16 + 3 unequal charges on the sphere S² with the long-range repulsion −r

19 classical particles lie on the unit sphere in ℝ³: 16 of kind A with charge q = 1 and 3 of kind B with charge q = 2. A pair at chord distance r has the energy qq′ times −r. Enclose the lowest total energy E₀.

Bounds are rounded outwards (lower ones down, upper ones up). Unless stated otherwise, gaps come from the printed bounds.

With t = x·y = 1 − r²/2, two unit charges have f(t) = −(2 − 2t)^(1/2). The zonal polynomials of S² are P₁ = t, P₂ = (3t² − 1)/2, P₃ = (5t³ − 3t)/2, P₄ = (35t⁴ − 30t² + 3)/8, … By the addition theorem, Σ_ij z_i z_j P_k(t_ij) ≥ 0 for any weights z.

First take z = q. Then any h = Σ c_k P_k ≤ f with c₁, c₂, … ≥ 0 gives E₀ ≥ [484c₀ − 28h(1)]/2, as Σq = 22 and Σq² = 28. That is the Delsarte–Yudin problem for M = 121/7 ≈ 17.286 equal particles. If their low multipoles vanished, a particle's partners would have Σ t^j = M⟨t^j⟩ − 1, with the uniform average ⟨t^j⟩, that is −1, 4.7619, −1, 2.4571, −1, 1.4694, … The best h of degree m touches f at the nodes t of their Gauss or Radau rule, with weights w, and proves 14 Σ w f. The table uses the unrounded t and w.
m | t (w) | f(t) | lower bound
1 | −0.061 (16.29) | −1.457 | −332.2
2 | −1 (4.02), 0.246 (12.27) | −2.000, −1.228 | −323.41
3 | −0.613 (7.93), 0.462 (8.35) | −1.796, −1.037 | −320.741
4 | −1 (1.71), −0.363 (8), 0.551 (6.57) | −2.000, −1.651, −0.9481 | −320.136
5 | −0.813 (4.01), −0.149 (6.81), 0.599 (5.46) | −1.904, −1.516, −0.8953 | −319.947
6 | −1 (0.61), −0.727 (4.07), −0.100 (6.33), 0.606 (5.28) | −2.000, −1.858, −1.483, −0.8873 | −319.930

A single h touches f at the same t for all pairs, whatever their charges. Instead give pairs of the kinds a and b their own h_ab = c_ab + Σ G_k[a, b] P_k ≤ f. If the matrices G_k are positive semidefinite, each multipole term T_k = ½ Σ_ij q_i q_j G_k[a_i, a_j] P_k(t_ij) is nonnegative, and E is a constant plus Σ_pairs qq′(f − h_ab) + Σ T_k. A certificate of degree 4, checked in interval arithmetic, is
h_AA = −1.34234 + 0.7794 P₁ + 0.16 P₂ + 0.0544 P₃ + 0.0161 P₄
h_AB = −1.34443 + 0.771 P₁ + 0.1498 P₂ + 0.0445 P₃ + 0.0101 P₄
h_BB = −1.34751 + 0.7627 P₁ + 0.1403 P₂ + 0.0365 P₃ + 0.0064 P₄
The G_k pass an exact positivity test, with determinants 7.4×10⁻⁶, 8.0×10⁻⁶, 5.4×10⁻⁶, 1.0×10⁻⁶. The constant is qq′c_ab for each pair, less ½q² Σ_k G_k[a, a] for each particle:
E₀ ≥ 120 × (−1.34234) + 96 × (−1.34443) + 12 × (−1.34751) − 8 × 1.0099 − 6 × 0.9459 = −320.0708.

Semidefinite programs give the best certificates. The middle columns are the dual optimum's nearest shell with at least 0.05 partners, as t (partners), and are uncertified.
degree | A around A | A around B | B around B | lower bound | seconds
1 | −0.033 (15) | −0.087 (16) | −0.144 (2) | −332.2 | 0.07
2 | 0.286 (11.6) | 0.208 (11.21) | 0.125 (2) | −323.37 | 0.1
4 | 0.611 (6.19) | 0.475 (5.96) | 0.347 (1.54) | −320.061 | 0.2
5 | 0.673 (4.93) | 0.497 (5.3) | 0.349 (1.68) | −319.8507 | 0.2
7 | 0.69 (4.57) | 0.536 (3.96) | 0.379 (2) | −319.79291 | 0.3
12 | 0.692 (4.5) | 0.539 (3.97) | 0.372 (2) | −319.79123 | 0.5
20 | 0.692 (4.5) | 0.539 (3.97) | 0.372 (2) | −319.79115 | 0.9

The best of 800 numerical descents (point group C3v) has its nearest pairs in these ranges (up to four in a row).
pairs | t (partners) | energy of all such pairs
A around A | 0.74 to 0.69 (3.75), 0.61 to 0.57 (0.75), 0.31 to 0.27 (0.75), 0.15 to 0.09 (3) | −160.46934
A around B | 0.54 to 0.52 (4), −0.13 to −0.18 (5), −0.38 (1), −0.57 (2) | −146.01238
B around B | 0.39 (2) | −13.30138
So −319.79115 ≤ E₀ ≤ −319.78310. Relative to the correlation energy (the 15.78 saved over random positions), the gap is 0.93% with a single h of degree 6, and with matrices 79% at degree 1, 23% at 2, 1.8% at 4, 0.43% at 5, 0.062% at 7, 0.052% at 12 and 0.051% at 20.

From unrounded values, the last gap comes from f − h on AA pairs (47%), T₇ (13%), T₉ (10%), T₆ (9%) and other terms, each no larger (21% in all). In the degree-20 certificate, the top eigenvectors of G₁, G₂, …, times the charges, weight a B 1.97, 1.82, 1.53, 1.07 times as much as an A, against the charge ratio 2.